Conserved strings in the cluster model in a field on a tetrahedron

Each site has a spin ½ with Pauli matrices X, Y, Z, and a string is a product of these. Find the lowest eigenvalue E₀, and the next, of
  (a) H = −3X₁Z₂Z₃Z₄ − 3Z₁X₂Z₃Z₄ − 2Z₁Z₂X₃Z₄ − 3Z₁Z₂Z₃X₄ − Y₁ − Y₂ − Y₃ − Y₄
  (b) H = −4X₁Z₂Z₃Z₄ − Z₁X₂Z₃Z₄ − Z₁Z₂X₃Z₄ − 4Z₁Z₂Z₃X₄ − 2Y₁ − 2Y₂ − Y₃ − Y₄
  (c) H = −2X₁Z₂Z₃Z₄ − 2Z₁X₂Z₃Z₄ − Z₁Z₂X₃Z₄ − 2Z₁Z₂Z₃X₄ − Y₁ − Y₂ − Y₃ − Y₄

Lower bounds are rounded down. Percentages come from the rounded numbers as printed.

(a) A sum Σ aP of mutually anticommuting strings squares to Σ a², so it is at least −√(Σ a²). Splitting the terms into such groups,
  −Y₁ − 3Z₁Z₂Z₃X₄ ≥ −√(1 + 9) = −√10
  −Y₂ − 2Z₁Z₂X₃Z₄ ≥ −√(1 + 4) = −√5
  −Y₃ − 3Z₁X₂Z₃Z₄ ≥ −√(1 + 9) = −√10
  −3X₁Z₂Z₃Z₄ − Y₄ ≥ −√(9 + 1) = −√10
and E₀ ≥ −√5 − 3√10 ≥ −11.7230.

The independent strings q₁ = Y₁Y₂, q₂ = Y₁Y₃ and q₃ = Y₁Y₄ commute with each other and with every term, so each can be set to ±1. Since Z₁X₂Z₃Z₄ = q₁·X₁Z₂Z₃Z₄, Z₁Z₂X₃Z₄ = q₂·X₁Z₂Z₃Z₄, Z₁Z₂Z₃X₄ = q₃·X₁Z₂Z₃Z₄, Y₂ = q₁·Y₁, Y₃ = q₂·Y₁, Y₄ = q₃·Y₁,
  H = (−3 − 3q₁ − 2q₂ − 3q₃)X₁Z₂Z₃Z₄ + (−1 − q₁ − q₂ − q₃)Y₁.
Here X₁Z₂Z₃Z₄ and Y₁ anticommute. In a sector their sum is traceless, and gives a square root with either sign.

Each row is a sector. Its lowest level is the constant, if any, minus the length of each vector of coefficients.
q₁ q₂ q₃ | coefficients of X₁Z₂Z₃Z₄, Y₁ | lowest level
+ + + | (−11, −4) | −√137 ≈ −11.705
+ + − | (−5, −2) | −√29 ≈ −5.385
+ − + | (−7, −2) | −√53 ≈ −7.280
+ − − | (−1, 0) | −1
− + + | (−5, −2) | −√29 ≈ −5.385
− + − | (1, 0) | −1
− − + | (−1, 0) | −1
− − − | (5, 2) | −√29 ≈ −5.385

Each choice of the q's and of the roots' signs holds one state. So E₀ = −√137 ≈ −11.7047, with one state. The next level is −√53, and the gap is −√53 + √137 ≈ 4.4246. The first bound was 0.16% too low.

(b) Grouping the terms,
  −2Y₁ − 4Z₁Z₂Z₃X₄ ≥ −√(4 + 16) = −2√5
  −2Y₂ − 4X₁Z₂Z₃Z₄ ≥ −√(4 + 16) = −2√5
  −Y₃ − Z₁Z₂X₃Z₄ ≥ −√(1 + 1) = −√2
  −Z₁X₂Z₃Z₄ − Y₄ ≥ −√(1 + 1) = −√2
and E₀ ≥ −2√2 − 4√5 ≥ −11.7727.

As before,
  H = (−4 − q₁ − q₂ − 4q₃)X₁Z₂Z₃Z₄ + (−2 − 2q₁ − q₂ − q₃)Y₁.

q₁ q₂ q₃ | coefficients of X₁Z₂Z₃Z₄, Y₁ | lowest level
+ + + | (−10, −6) | −2√34 ≈ −11.662
+ + − | (−2, −4) | −2√5 ≈ −4.472
+ − + | (−8, −4) | −4√5 ≈ −8.944
+ − − | (0, −2) | −2
− + + | (−8, −2) | −2√17 ≈ −8.246
− + − | (0, 0) | 0
− − + | (−6, 0) | −6
− − − | (2, 2) | −2√2 ≈ −2.828

Each choice of the q's and of the roots' signs holds one state. So E₀ = −2√34 ≈ −11.6619, with one state. The next level is −4√5, and the gap is −4√5 + 2√34 ≈ 2.7176. The first bound was 0.95% too low.

(c) Grouping the terms,
  −Y₁ − 2Z₁Z₂Z₃X₄ ≥ −√(1 + 4) = −√5
  −Y₂ − Z₁Z₂X₃Z₄ ≥ −√(1 + 1) = −√2
  −Y₃ − 2Z₁X₂Z₃Z₄ ≥ −√(1 + 4) = −√5
  −2X₁Z₂Z₃Z₄ − Y₄ ≥ −√(4 + 1) = −√5
and E₀ ≥ −√2 − 3√5 ≥ −8.1225.

As before,
  H = (−2 − 2q₁ − q₂ − 2q₃)X₁Z₂Z₃Z₄ + (−1 − q₁ − q₂ − q₃)Y₁.

q₁ q₂ q₃ | coefficients of X₁Z₂Z₃Z₄, Y₁ | lowest level
+ + + | (−7, −4) | −√65 ≈ −8.062
+ + − | (−3, −2) | −√13 ≈ −3.606
+ − + | (−5, −2) | −√29 ≈ −5.385
+ − − | (−1, 0) | −1
− + + | (−3, −2) | −√13 ≈ −3.606
− + − | (1, 0) | −1
− − + | (−1, 0) | −1
− − − | (3, 2) | −√13 ≈ −3.606

Each choice of the q's and of the roots' signs holds one state. So E₀ = −√65 ≈ −8.0623, with one state. The next level is −√29, and the gap is −√29 + √65 ≈ 2.6771. The first bound was 0.75% too low.